Free energy of the Ising model with couplings of both signs on the simple cubic lattice with two types of bond

The infinite simple cubic lattice has sites A and B in each cell (x,y,z). With a bare letter meaning cell 0, the bonds of type 1 are the translates of A–B, A–B(1,0,0), A–B(0,1,0), A–B(1,0,−1) and A–B(0,1,−1); those of type 2 are the translates of A–B(1,1,−1). Each site has a spin + or −, and δᵢⱼ is 1 for equal spins and 0 otherwise. The Boltzmann weight has a factor (4/5)^δᵢⱼ for each bond of type 1 and 5^δᵢⱼ for each bond of type 2. Up to a shift of the energy's zero, that is H = −ΣJσᵢσⱼ with βJ₁ = −0.112 and βJ₂ = 0.805. Z sums these weights on a box of N sites with free boundaries. Bound p = lim (ln Z)/N, which is −βf per site.

Bounds are rounded outwards (lower ones down, upper ones up). Gaps and percentages come from the printed numbers, unless stated otherwise.

Label sublattices by x + y mod 2, and give the states +, − independent probabilities (4/5, 1/5) on A₀ and B₀; (1/5, 4/5) on A₁ and B₁. By Gibbs–Bogoliubov, p is at least any state's entropy plus its mean log weight, here 0.5004 + (49/50) ln(4/5) + (17/50) ln 5, so p ≥ 0.8289.

Order the sites by z, then y, then x, then letter, and write the weight as a product of one factor W per site, which depends on that site and on a few earlier ones, its shield. Summing over the last site turns its W into a number R(shield), and so on backwards, so each site multiplies Z by between min R and max R. Moving a positive factor from some sites in one W to their translates in another leaves p unchanged, and can make R more even. Each site is numbered 0, and its shield 1, 2, … is the first k of its list.
A: B(1,1,−1), B(0,1,−1), B(1,0,−1), A(−1,0,0), A(0,−1,0), A(1,−1,0), B(1,−1,0), B(0,2,−1), B(−1,0,0), B(1,2,−1), B(2,1,−1), B(0,−1,0), B(2,−1,0)
B: A, A(−1,0,0), A(0,−1,0), B(−1,0,0), B(0,−1,0), B(1,−1,0), A(1,−1,0), B(0,2,−1), B(1,2,−1), B(2,1,−1), B(2,−1,0), B(−1,2,−1), B(−1,−1,0)
Shield states are listed up to reversing all spins.

With nothing moved, only the sites that interact with site 0 matter.
A: W = (4/5)^(δ₀₂ + δ₀₃) · 5^δ₀₁, so R(+++) = 16/5 + 1 = 21/5, R(++−) = R(+−+) = 4 + 4/5 = 24/5, R(+−−) = 5 + 16/25 = 141/25.
B: W = (4/5)^(δ₀₁ + δ₀₂ + δ₀₃), so R(+++) = 64/125 + 1 = 189/125, R(++−) = R(+−+) = R(+−−) = 16/25 + 4/5 = 36/25.
Hence 21/5 × 36/25 ≤ e^(2p) ≤ 141/25 × 189/125, and 0.899 ≤ p ≤ 1.072.

At k = 4, move factors from 1,2 of A to 0,4 of B.
A: W = (4/5)^(δ₀₂ + δ₀₃) · 5^δ₀₁ · (7/6)^δ₁₂, so R(++++) = R(+++−) = 56/15 + 7/6 = 49/10, R(++−+) = R(++−−) = 14/3 + 14/15 = 28/5, R(+−++) = R(+−+−) = 4 + 4/5 = 24/5, R(+−−+) = R(+−−−) = 5 + 16/25 = 141/25.
B: W = (4/5)^(δ₀₁ + δ₀₂ + δ₀₃) · (6/7)^δ₀₄, so R(++++) = 384/875 + 1 = 1259/875, R(+++−) = 64/125 + 6/7 = 1198/875, R(++−+) = R(+−++) = R(+−−−) = 96/175 + 4/5 = 236/175, R(++−−) = R(+−+−) = R(+−−+) = 16/25 + 24/35 = 232/175.
Hence 24/5 × 232/175 ≤ e^(2p) ≤ 141/25 × 1259/875, and 0.925 ≤ p ≤ 1.047.

At k = 5, move factors from 1,2 of A to 0,4 of B; 1,3 of A to 0,5 of B and 2,4 of B to 1,0 of B.
A: W = (4/5)^(δ₀₂ + δ₀₃) · 5^δ₀₁ · (15/13)^(δ₁₂ + δ₁₃), so R(+++++) = R(++++−) = R(+++−+) = R(+++−−) = 720/169 + 225/169 = 945/169, R(+−−++) = R(+−−+−) = R(+−−−+) = R(+−−−−) = 5 + 16/25 = 141/25, and otherwise R = 72/13.
B: W = (4/5)^(δ₀₁ + δ₀₂ + δ₀₃) · (13/15)^(δ₀₄ + δ₀₅) · (18/17)^(δ₀₁ − δ₂₄), so R(+++++) = 1.329, R(++++−) = 1.262, R(+++−+) = 0.470 + 0.867 = 1.337, R(+++−−) = 1.293, R(++−++) = 1.236, R(++−+−) = R(+−+−+) = 1.209, R(++−−+) = R(+−++−) = 1.281, R(++−−−) = 1.279, R(+−+++) = 1.309, R(+−+−−) = 0.640 + 0.568 = 1.208, R(+−−++) = 1.276, R(+−−+−) = 1.289, R(+−−−+) = 1.217, R(+−−−−) = 1.254.
Hence, rounding outwards, 72/13 × 1.207 ≤ e^(2p) ≤ 141/25 × 1.337, and 0.949 ≤ p ≤ 1.011.

At k = 6, move factors from 1,2 of A to 0,4 of B; 1,3 of A to 0,5 of B; 2,3 of A to 0,6 of B; 2,4 of B to 1,0 of B; 4,5 of B to 0,6 of B and 3,5 of B to 1,0 of B.
A: W = (4/5)^(δ₀₂ + δ₀₃) · 5^δ₀₁ · (22/19)^(δ₁₂ + δ₁₃) · (68/69)^δ₂₃, so R(++++++) = R(+++++−) = R(++++−+) = R(++++−−) = R(+++−++) = R(+++−+−) = R(+++−−+) = R(+++−−−) = 4.228 + 1.321 = 5.549, R(+−−+++) = R(+−−++−) = R(+−−+−+) = R(+−−+−−) = R(+−−−++) = R(+−−−+−) = R(+−−−−+) = R(+−−−−−) = 4.9275 + 0.6307 ≈ 5.558, and otherwise R = 5.558.
B: W = (4/5)^(δ₀₁ + δ₀₂ + δ₀₃) · (19/22)^(δ₀₄ + δ₀₅) · (69/68)^δ₀₆ · (35/34)^(2δ₀₁ − δ₂₄ − δ₃₅) · (36/35)^(δ₀₆ − δ₄₅). The 32 sums run from R(++−−−−) = 0.641 + 0.588 = 1.229 to R(++++−−) = 0.455 + 0.876 = 1.331.
Hence, rounding outwards, 5.549 × 1.228 ≤ e^(2p) ≤ 5.559 × 1.331, and 0.959 ≤ p ≤ 1.001.

Next, arbitrary moved factors are optimized for each side separately, the lower one by a local search. The upper bound is then the Markov entropy decomposition, which replaces the entropy per site by that of a site given its shield. Gaps are relative to Δ = p − 0.8166, the gain over uniformly random states, which is 0.161 at the midpoint of the best bounds.
k | shield states | p ≥ | p ≤ | gap/Δ | time
3 | 8 | 0.899 | 1.072 | 107% | 0.07 s
4 | 16 | 0.930 | 1.027 | 60% | 0.09 s
5 | 32 | 0.966 | 0.995 | 18% | 0.1 s
6 | 64 | 0.968 | 0.988 | 12% | 0.1 s
7 | 128 | 0.969 | 0.986 | 11% | 0.2 s
9 | 512 | 0.971 | 0.984 | 8.1% | 0.4 s
11 | 2,048 | 0.9731 | 0.9822 | 5.7% | 2 s
13 | 8,192 | 0.9762 | 0.9791 | 1.8% | 14 s

Adding A(0,−1,0) for A and B(0,−1,0) for B at k = 5 divides the gap by 3.3, while adding B(1,−1,0) for A and A(1,−1,0) for B at k = 7 removes 15% of it. The Bethe approximation, 0.9791, is not excluded by the bounds. At k = 9, the upper bound is 1.072 with nothing moved, no better with one-site factors, 0.985 with pairs, no better with triples and 0.984 with four-site factors, as with all factors. Leaving one site that doesn't interact with site 0 out of a k = 9 shield raises the unrounded upper bound by these shares of Δ: for A, A(−1,0,0) 0.31%, A(0,−1,0) 0.71%, A(1,−1,0) 1.3%, B(1,−1,0) 0.39%, B(0,2,−1) 0.59%, B(−1,0,0) 0.16%; for B, B(−1,0,0) 16%, B(0,−1,0) 18%, B(1,−1,0) 2.5%, A(1,−1,0) 1.6%, B(0,2,−1) 0.24%, B(1,2,−1) 0.0021%.

The local distribution that attains the k = 13 upper bound has, uncertified, ⟨δᵢⱼ⟩ = 0.444 on type 1 and ⟨δᵢⱼ⟩ = 0.832 on type 2, against 0.392 and 0.680 in the product state. With the weight 5^(δᵢⱼ) changed to w^(δᵢⱼ), w = 25/6 gives p ≤ 0.9044 and w = 6 gives p ≤ 1.0561. As p is convex in ln w, with slope (1/2)⟨δᵢⱼ⟩ on type 2, chords to p ≥ 0.9762 prove 0.787 ≤ ⟨δᵢⱼ⟩ ≤ 0.877, averaged over bonds of type 2.